Euler–Rayleigh sums for a finite-range well in five dimensions

(a) A particle in five dimensions has H = p² − λv, with ħ = 1, v = 1 − r for r < 1 and v = 0 beyond. Enclose the coupling λ₁ above which it has a negative level. Also bound the next such coupling λ₂ with the same symmetry.
(b) Enclose the coupling λ₁ above which it has a negative level with angular momentum ℓ = 1. The rest is as in (a).
(c) Enclose the coupling λ₁ above which it has a negative level with angular momentum ℓ = 2. The rest is as in (a).

Bounds are rounded outwards (lower ones down, upper ones up). Gaps and percentages come from the rounded numbers as printed.

(a) The lowest state f is radial. Here ∇²f = f″ + 4f′/r, with weight r⁴. At zero energy f ∝ 1/r³ outside, so f′(1) = −3f(1). The regular solution of −∇²f = λvf is Σ(−λ)ᵏfₖ, with f₀ = 1, and each rⁿ in vfₖ puts rⁿ⁺²/((n + 2)(n + 5)) into fₖ₊₁. With cₖ = fₖ(1) + fₖ′(1)/3, Σ(−λ)ᵏcₖ is entire of order ½ and equals Π(1 − λ/λⱼ). Newton's identities give sₖ = Σλⱼ⁻ᵏ, and sₖ^(−1/k) < λ₁ < sₖ₋₁/sₖ.

Order 1:
  f₁ = r²/10 − r³/18
  c₁ = 1/6 − 1/9 = 1/18
  s₁ = c₁ = 1/18
so λ₁ ≥ 18.

Order 2:
  f₂ = r⁴/280 − 7r⁵/1800 + r⁶/972
  c₂ = 1/120 − 7/675 + 1/324 = 17/16200
  s₂ = c₁s₁ − 2c₂ = 1/324 − 17/8100 = 2/2025
so λ₁ ≥ 31.8 and λ₁ ≤ 56.3.

Order 3:
  f₃ = r⁶/15120 − 47r⁷/441000 + 239r⁸/4276800 − r⁹/104976
  c₃ = 1/5040 − 47/132300 + 239/1166400 − 1/26244 = 5123/514382400
  s₃ = c₁s₂ − c₂s₁ + 3c₃ = 1/18225 − 17/291600 + 5123/171460800 = 907/34292160
so λ₁ ≥ 33.56 and λ₁ ≤ 37.35.

So 33.56 ≤ λ₁ ≤ 37.35, a gap of 11% of λ₁ itself. Numerically (uncertified) λ₁ ≈ 33.968. On the same scale the lower bounds 18.00, 31.80 and 33.56 miss it by 47%, 6.4% and 1.2%, and the upper bounds 56.30 and 37.35 by 66% and 10%.

Removing the first term from s₂, which works best, gives λ₂ ≥ (2/2025 − 1/37.35²)^(−1/2) ≥ 60.7, against about 106.9 (uncertified).

(b) Writing ψ = rYf(r), with Y a spherical harmonic, makes f a radial function in 7 dimensions, with ∇²f = f″ + 6f′/r and weight r⁶. At zero energy f ∝ 1/r⁵ outside, so f′(1) = −5f(1). The regular solution of −∇²f = λvf is Σ(−λ)ᵏfₖ, with f₀ = 1, and each rⁿ in vfₖ puts rⁿ⁺²/((n + 2)(n + 7)) into fₖ₊₁. With cₖ = fₖ(1) + fₖ′(1)/5, Σ(−λ)ᵏcₖ is entire of order ½ and equals Π(1 − λ/λⱼ).

Order 1:
  f₁ = r²/14 − r³/24
  c₁ = 1/10 − 1/15 = 1/30
  s₁ = c₁ = 1/30
so λ₁ ≥ 30.

Order 2:
  f₂ = r⁴/504 − 19r⁵/8400 + r⁶/1584
  c₂ = 1/280 − 19/4200 + 1/720 = 11/25200
  s₂ = c₁s₁ − 2c₂ = 1/900 − 11/12600 = 1/4200
so λ₁ ≥ 64.8 and λ₁ ≤ 140.

Order 3:
  f₃ = r⁶/33264 − 107r⁷/2116800 + 401r⁸/14414400 − r⁹/199584
  c₃ = 1/15120 − 107/882000 + 401/5544000 − 1/71280 = 1091/349272000
  s₃ = c₁s₂ − c₂s₁ + 3c₃ = 1/126000 − 11/756000 + 1091/116424000 = 107/38808000
so λ₁ ≥ 71.3 and λ₁ ≤ 86.4.

So 71.3 ≤ λ₁ ≤ 86.4, a gap of 21% of λ₁ itself. Numerically (uncertified) λ₁ ≈ 73.57. On the same scale the lower bounds 30.0, 64.8 and 71.3 miss it by 59%, 12% and 3.1%, and the upper bounds 140.0 and 86.4 by 90% and 17%.

Removing the first term from s₂, which works best, gives λ₂ ≥ (1/4200 − 1/86.4²)^(−1/2) ≥ 97.9, against about 170.9 (uncertified).

(c) Writing ψ = r²Yf(r), with Y a spherical harmonic, makes f a radial function in 9 dimensions, with ∇²f = f″ + 8f′/r and weight r⁸. At zero energy f ∝ 1/r⁷ outside, so f′(1) = −7f(1). The regular solution of −∇²f = λvf is Σ(−λ)ᵏfₖ, with f₀ = 1, and each rⁿ in vfₖ puts rⁿ⁺²/((n + 2)(n + 9)) into fₖ₊₁. With cₖ = fₖ(1) + fₖ′(1)/7, Σ(−λ)ᵏcₖ is entire of order ½ and equals Π(1 − λ/λⱼ).

Order 1:
  f₁ = r²/18 − r³/30
  c₁ = 1/14 − 1/21 = 1/42
  s₁ = c₁ = 1/42
so λ₁ ≥ 42.

Order 2:
  f₂ = r⁴/792 − r⁵/675 + r⁶/2340
  c₂ = 1/504 − 4/1575 + 1/1260 = 1/4200
  s₂ = c₁s₁ − 2c₂ = 1/1764 − 1/2100 = 1/11025
so λ₁ ≥ 105 and λ₁ ≤ 263.

Order 3:
  f₃ = r⁶/61776 − 163r⁷/5821200 + 67r⁸/4212000 − r⁹/336960
  c₃ = 1/33264 − 163/2910600 + 67/1965600 − 1/147420 = 619/454053600
  s₃ = c₁s₂ − c₂s₁ + 3c₃ = 1/463050 − 1/176400 + 619/151351200 = 41/70630560
so λ₁ ≥ 119.8 and λ₁ ≤ 156.3.

So 119.8 ≤ λ₁ ≤ 156.3, a gap of 29% of λ₁ itself. Numerically (uncertified) λ₁ ≈ 126.53. On the same scale the lower bounds 42.0, 105.0 and 119.8 miss it by 67%, 17% and 5.3%, and the upper bounds 263.0 and 156.3 by 108% and 24%.

Removing the first term from s₃, which works best, gives λ₂ ≥ (41/70630560 − 1/156.3³)^(−1/3) ≥ 146.4, against about 248.0 (uncertified).